Torsional levels of 2,3-difluoropropene

Let φ be the C–C–C–F dihedral angle of 2,3-difluoropropene (SMILES C=C(F)CF). In cm⁻¹, on 2π-periodic functions,

H = −(d/dφ)F(d/dφ) + V, F = 1.36 + 0.06 cos φ + 0.11 cos 2φ,
V = 609 − 253 cos φ + 202 cos 2φ − 554 cos 3φ + 22 cos 4φ − 26 cos 5φ.

V was fitted to MP2/def2-TZVP energies along a relaxed scan (rms error 10 cm⁻¹), and F to the inverse reduced moment of inertia; the rounded numbers define H. Let E₀ < E₁ < … be the levels whose states are even in φ. Bound the ground level E₀ and the spacings above it, and find what they prove about the shape of 2,3-difluoropropene. All claims are about this model, not about experiment.

Bounds, including derived ones, the tabulated min U and any figure marked "at least", are rounded outwards (lower ones down, upper ones up). Percentages come from the printed numbers.

Between 0° and 180°, V peaks at 58° (915.0) and 180° (1666.0). The well at 0° has V = 0.00 and V″ = 4729.0, so its harmonic quantum is √(2·1.5300·4729.0) = 120.29 and its harmonic ground level 60.15. The well at 116° has V = 68.14 and V″ = 4817.4, so its harmonic quantum is √(2·1.2652·4817.4) = 110.41 and its harmonic ground level 123.35.

For any S(φ), Barta's inequality with exp S gives E₀ ≥ min U, where U = V − (FS′)′ − FS′². A cosine series S makes U a polynomial in cos φ, whose minimum is checked by Sturm's theorem.

S = 7 cos φ gives U ≈ 577.0 − 244.6 cos φ + 233.0 cos 2φ − 552.1 cos 3φ + 23.3 cos 4φ − 26.0 cos 5φ, with the minima 10.7 at 0° and 14.5 at 115°.

S = 9.2 cos φ + 5.3 cos 2φ gives a U with the minima 46.5 at 0° and 46.2 at 115°.

S = 9.63 cos φ + 4.88 cos 2φ + 1.02 cos 3φ gives a U with the minima 58.364 at 7° and 58.415 at 115°.

cosines in S | best min U found | distance to the upper bound 58.889535, relative to the zero-point energy 58.9 | time
1 | 10.7 | 82% | 80 ms
2 | 46.2 | 22% | 100 ms
3 | 58.36 | 0.90% | 100 ms
4 | 58.8805 | 0.015% | 200 ms
6 | 58.889528 | 1.2×10⁻⁵% | 400 ms

Excited levels need another argument. Keep cos mφ for m ≤ M. Within the omitted waves H ≥ 1.24m², and only the first 5 of them couple back, so a finite matrix bounds every level from below. That floor passes E₁ only from m ≈ √(122.8/1.24) = 10.0. The upper ends are Ritz values, and the results after this table use M = 36.

M | E₀ | E₁ | time
6 | [−129, 101] | [−58, 165] | 8 ms
12 | [11, 61] | [54, 126] | 10 ms
18 | [58.847, 58.914] | [122.46, 122.85] | 20 ms
24 | [58.88948, 58.88960] | [122.76753, 122.76844] | 20 ms
30 | [58.889534, 58.889535] | [122.768036, 122.768038] | 30 ms
36 | [58.889534, 58.889535] | [122.768037, 122.768038] | 40 ms

In this table Barta's bound with 4 cosines is passed at M = 24. The lowest harmonic level, 60.15, is too high by at least 1.2.

With E₁ in [122.768037, 122.768038], the spacing E₁ − E₀ is 63.878 to 63.879. The same truncation works in the other sector, where the bounds are subtracted before rounding. Among sin mφ, the lowest level is 63.878 to 63.879 above E₀. E₀ is about 856.1 below the lowest peak, at 58°.

Which levels belong to the well at 116°? A Ritz vector's residual, over the certified distance to the neighbouring levels, bounds the error in any probability (Davis–Kahan), here by 2×10⁻⁵. The weights from 58° to 180°, with its symmetric images, are:

level | energy | weight
E₀ | [58.889534, 58.889535] | ≤ 0.001
E₁ | [122.768037, 122.768038] | ≥ 0.999

So E₁ is the first of these levels to lie mostly in that range, and it is below the well's rim, 915.0. That conformer of 2,3-difluoropropene is 63.878 to 63.879 cm⁻¹ above the ground level. Against the well at 0°, the minima alone would say 68.14, and the harmonic levels 63.20.

Gaps and ratios use the printed bounds unless stated. Intermediate decimals and uncertified values are each rounded from full precision.